8 repelling beads joined by 10 springs into two beads bridged by strands of 1, 3, 3 and 3 springs

Classical beads a to h move in three dimensions. Each of the springs ab, ad, bc, bf, bh, cd, ce, cg, ef, gh has the energy r²/2, and each of the 28 pairs of beads adds 1/r, r being their distance. Springs can cross. Enclose the lowest energy E₀.

Bounds are rounded outwards (lower ones down, upper ones up) after allowing for numerical error, which can move even a round value, the best c is rounded down, and energies in other dimensions are rounded up. Gaps come from the printed bounds.

For any w > 0, 1/r ≥ m(w) − wr²/2 with m = (3/2)w^(1/3), and equality at w = 1/r³. Giving each pair a weight w leaves Σ m(w) plus a quadratic form in the positions, with the matrix Ω = L − L(w), where L is the springs' graph Laplacian and L(w) that of the weights. So Ω ⪰ 0 proves E₀ ≥ Σ m(w).

Equal weights. The degrees are 2, 4, 4, 2, 2, 2, 2, 2, and det(λ − L) = λ(λ − 1)²(λ − 2)(λ − 3)²(λ − 4)(λ − 6). Its lowest nonzero root, 1, must cover the eigenvalue 8w of L(w), so w = 0.125 and E₀ ≥ 20.99.

Paths. There are 10, 12, 6 pairs at graph distances D = 1, 2, 3. Try w = c/D³. By Cauchy–Schwarz a pair's r² is at most D times the sum of r² along a shortest path, so it loads each spring there by c/D², shared equally among such paths. The loads, divided by c, are
ab bc bf bh cd ce cg: 1 + 3/4 + 2/9 = 1.9722
ad ef gh: 1 + 1/4 + (4/3)/9 = 1.3981
Loads up to 1 keep Ω ⪰ 0, so c ≈ 0.5070. The unrounded c gives m ≈ 1.1961, 0.5981, 0.3987 and E₀ ≥ 21.53. Testing Ω directly allows c = 0.6206, for 23.03.

Free weights. E is convex in the Gram matrix of the beads, so its minimum in 7 dimensions is easy to find, and its unrounded distances give the best w, here rounded down.
pairs | D | r | w | m
ab bf bh cd ce cg | 1 | 1.343 | 0.412 | 1.1162
ad ef gh | 1 | 1.136 | 0.681 | 1.3197
bc | 1 | 1.220 | 0.551 | 1.2297
ac bd be bg cf ch | 2 | 1.786 | 0.175 | 0.8390
af ah de dg eg fh | 2 | 2.325 | 0.0795 | 0.6450
ae ag df dh eh fg | 3 | 2.588 | 0.0576 | 0.5793
Ω has the diagonal 0.458, 1.688, 1.688, 0.458, 0.458, 0.458, 0.458, 0.458, and exact elimination finds only the positive pivots 0.458, 0.933, 1.57, 0.002, 0.190, 0.002, 0.005. So E₀ ≥ 24.265. Weights of 14 digits (<0.01 s) give 24.277904, and with the best of 150 descents in 3D,
24.277904 ≤ E₀ ≤ 24.277905.

Relative to the upper bound, the gap is 14% with equal weights, 11% with paths, 5.1% with the best c and under 0.0001% with free weights. The relaxed optimum spans 3 dimensions (numerically), with Σx² = 5.41, 5.41, 2.68 along its principal axes. The best energies found in 1D (31.8045) and in 2D (25.2310) obey the same bound.